Sums of squares for the Heisenberg chain

Each site n ∈ ℤ has a spin ½, with Pauli matrices Xₙ, Yₙ, Zₙ, and

H = Σₙ [XₙXₙ₊₁ + YₙYₙ₊₁ + ZₙZₙ₊₁].

Bound the ground-state energy per site, e, by writing H as a constant plus squares.

Bounds are rounded outwards (lower ones down, upper ones up), but values after ≈ are rounded to the nearest. Gaps come from the printed numbers.

Term by term, e ≥ −3. Anticommuting terms do better: (X₁X₂ + Y₂Y₃)² = 2, which leaves Z₁Z₂, so e ≥ −1 − √2 ≥ −2.415.

A square A†A has a nonnegative mean, and a Pauli string's lies in [−1, 1]. Write ≃ for equality once summed over translates.
A = 12 + 5Y₁Y₂ + 5Z₁Z₂ + 7X₂X₃ has A†A = 243 − 50X₁X₂ + 120Y₁Y₂ + 120Z₁Z₂ + 168X₂X₃ ≃ 243 + 118X₁X₂ + 120Y₁Y₂ + 120Z₁Z₂.
The summand of H is then ≃ (1/120) A†A − 81/40 + (1/60) X₁X₂, so e ≥ −81/40 − 1/60 = −49/24 ≈ −2.0417.

A better choice:
B = 8 + 4X₁X₂ + Y₁Y₂ + Z₁Z₂ + 3Y₂Y₃ + 3Z₂Z₃ has B†B = 100 + 62X₁X₂ + 8Y₁Y₂ + 8Z₁Z₂ − 18X₂X₃ + 48Y₂Y₃ + 48Z₂Z₃ + 6Y₁Y₃ + 6Z₁Z₃ ≃ 100 + 44X₁X₂ + 56Y₁Y₂ + 56Z₁Z₂ + 6Y₁Y₃ + 6Z₁Z₃.
C = Y₁Y₂ − Z₁Z₂ − Y₂Y₃ + Z₂Z₃ has C†C = 4 + 2X₁X₂ + 2X₂X₃ − 2Y₁Y₃ − 2Z₁Z₃ ≃ 4 + 4X₁X₂ − 2Y₁Y₃ − 2Z₁Z₃.
The summand of H is then ≃ (1/56) B†B + (3/56) C†C − 2, so e ≥ −2.

Matrix-product states of bond dimension χ give e ≤ −1.711 (χ = 2), −1.764 (χ = 4), −1.771 (χ = 8) and −1.772 (χ = 16 to 32). From its unrounded means, the best has ⟨B†B⟩ = 10.74 and ⟨C†C⟩ = 0.67. With their weights these contribute 0.192 + 0.036 = 0.228, which up to rounding is its excess over −2. The best product state found has −1.000, which puts the correlation energy at about 0.772. Gaps to −1.772 below are fractions of that.

A semidefinite program finds the best squares built from all strings, of limited length, in a window of sites, with leftover terms of H bounded by their size:

most factors | most sites spanned | window | strings | e ≥ | gap | time
1 | 1 | 4 | 13 | −3 | 159% | 0.01 s
1 | 1 | 12 | 37 | −3 | 159% | 0.02 s
2 | 2 | 4 | 40 | −2.00001 | 30% | 0.02 s
2 | 2 | 10 | 112 | −1.822 | 6.5% | 0.06 s
2 | 3 | 6 | 100 | −1.875 | 13% | 0.05 s
3 | 3 | 4 | 112 | −2.00001 | 30% | 0.04 s
3 | 3 | 6 | 208 | −1.869 | 13% | 0.2 s
2 | 3 | 10 | 184 | −1.822 | 6.5% | 0.2 s
3 | 3 | 8 | 304 | −1.826 | 7.0% | 0.8 s
3 | 3 | 12 | 496 | −1.801 | 3.8% | 5 s
3 | 4 | 6 | 397 | −1.869 | 13% | 0.4 s
4 | 4 | 6 | 640 | −1.869 | 13% | 2 s

So −1.801 ≤ e ≤ −1.772. The lower bound comes from the row (3, 3, 12), by a separate certificate that is not printed. The row (2, 3, 10) falls from −1.822 to −1.825 when the squares may not use Xₙ anywhere, −1.825 without Zₙ, −1.825 without Yₙ, −1.825 without XₙYₙ₊₁, −1.825 without YₙXₙ₊₁, −1.825 without ZₙXₙ₊₁, −1.825 without XₙZₙ₊₁ and −1.825 without ZₙYₙ₊₁. Other strings, which it uses no more than these, were not tested.

uncertified mean | best row's optimum | trial state
XₙXₙ₊₁ | −0.600 | −0.591
YₙYₙ₊₁ | −0.600 | −0.591
ZₙZₙ₊₁ | −0.600 | −0.591
YₙYₙ₊₂ | 0.260 | 0.243
ZₙZₙ₊₂ | 0.260 | 0.243